An electron in a layer with image forces, an electric field and a magnetic field: local-energy bounds

In effective atomic units, H = −½ d²/dz² + 0.25/z − 5z + 2(z − 0.25)² acts in the 1D continuum region 0 < z < 1, with ψ = 0 on both walls. The 1/z term is the repulsion from an image charge. The electric force is 5, towards the right wall. A magnetic field B = 2 lies in the plane of the walls, and the momentum along them centres its parabola at z = 0.25. Bound E, the lowest level, from both sides.

Bounds, including intermediate ones, are rounded outwards (lower ones down, upper ones up). Gaps and shortfalls come from the printed numbers.

Since 0.25/z + 0.125 − 6z + 2z² ≥ −3.625, and the lowest level without it is at least 4.934, E ≥ 1.309.

Put z = x and write ψ = f(x). On 0 < x < 1,
  Hf = [−4x f″ + (2 + x − 48x² + 16x³)f]/(8x).
The boundary conditions are f(0) = 0 and f(1) = 0. If f > 0 inside, E lies between the extremes of the local energy e = Hf/f (Barta). For e to stay finite, f needs f″(0) = ½f′(0) and f″(1) = 0.

For f = a₀ + a₁x + a₂x² + a₃x³ + a₄x⁴ that means a₀ = 0, a₁ − 4a₂ = 0, a₀ + a₁ + a₂ + a₃ + a₄ = 0 and a₂ + 3a₃ + 6a₄ = 0, so f = 12x + 3x² − 29x³ + 14x⁴ = x(1 − x)(12 + 15x − 14x²). Then e = (714 − 589x − 542x² + 912x³ − 224x⁴)/(96 + 120x − 112x²), which is least near x = 0.81 and greatest at x = 0, so 2.25 ≤ E ≤ 7.4375.

Degree 5 allows:
  f = x(1 − x)(4 + 5x + 2x² − 5x³) = 4x + x² − 3x³ − 7x⁴ + 5x⁵,
  f′ = 4 + 2x − 9x² − 28x³ + 25x⁴,
  f″ = 2 − 18x − 84x² + 100x³,
  8x·Hf = 78x² + 139x³ − 401x⁴ + 163x⁵ + 293x⁶ − 352x⁷ + 80x⁸,
  e = (78 + 217x − 184x² − 21x³ + 272x⁴ − 80x⁵)/(32 + 40x + 16x² − 40x³).
Expand both polynomials in x^j(1 − x)^(5 − j):
j | numerator | denominator | ratio
0 | 78 | 32 | 2.44
1 | 607 | 200 | 3.04
2 | 1464 | 496 | 2.95
3 | 1509 | 568 | 2.66
4 | 936 | 288 | 3.25
5 | 282 | 48 | 5.88
The denominators are positive, so f has no other zero and e is a weighted mean of the ratios. Rows 0 and 5, rounded outwards, prove 2.43 ≤ E ≤ 5.88.

Degree 7 does better:
  f = x(1 − x)(8 + 10x + 2x² − 6x³ − 8x⁴ + 5x⁵) = 8x + 2x² − 8x³ − 8x⁴ − 2x⁵ + 13x⁶ − 5x⁷,
  f′ = 8 + 4x − 24x² − 32x³ − 10x⁴ + 78x⁵ − 35x⁶,
  f″ = 4 − 48x − 96x² − 40x³ + 390x⁴ − 210x⁵,
  8x·Hf = 204x² − 14x³ + 168x⁴ − 1156x⁵ + 1120x⁶ − 29x⁷ − 661x⁸ + 448x⁹ − 80x¹⁰,
  e = (204 + 190x + 358x² − 798x³ + 322x⁴ + 293x⁵ − 368x⁶ + 80x⁷)/(64 + 80x + 16x² − 48x³ − 64x⁴ + 40x⁵).
Expand both polynomials in x^j(1 − x)^(7 − j):
j | numerator | denominator | ratio
0 | 204 | 64 | 3.188
1 | 1618 | 528 | 3.064
2 | 5782 | 1840 | 3.142
3 | 10982 | 3472 | 3.163
4 | 11650 | 3744 | 3.112
5 | 7185 | 2264 | 3.174
6 | 2350 | 704 | 3.338
7 | 281 | 88 | 3.193
Rows 1 and 6, rounded outwards, prove 3.064 ≤ E ≤ 3.339. Subdivision sharpens that to 3.124 ≤ E ≤ 3.246, with e least near x = 0.18.

The next level is Δ ≈ 15.1 higher. Polynomials fitted to flatten e about a numerical solution's energy, checked exactly, give:
degree | lower | upper | gap/Δ | seconds
6 | 2.91 | 3.47 | 0.037 | 0.008
8 | 3.155 | 3.178 | 0.0015 | 0.01
10 | 3.16553 | 3.16605 | 3.4e-5 | 0.02
12 | 3.1657838 | 3.1657916 | 5.2e-7 | 0.02

At E ≈ 3.166 the eigenfunction's series begins x + 0.25x² − 0.993x³ − 1.17x⁴ + 0.323x⁵, and f/8 begins x + 0.25x² − x³ − x⁴ − 0.25x⁵. The printed f of degree 7 has ⟨z⟩ ≈ 0.5245, against 0.5238 for the eigenfunction (both uncertified). Its bounds are 0.0081 Δ apart, while its mean energy is only 4.1e-6 Δ above E (from unrounded values). The comparison bound falls short of the best upper bound by 0.12 Δ (potential's minimum).

The lowest level of H + gz is concave in g, with slope ⟨z⟩. Local-energy bounds put it above 3.218145 at g = 0.1, above 3.113387 at g = −0.1 and below 3.165788 at g = 0. The two chords give 0.52357 ≤ ⟨z⟩ ≤ 0.52401.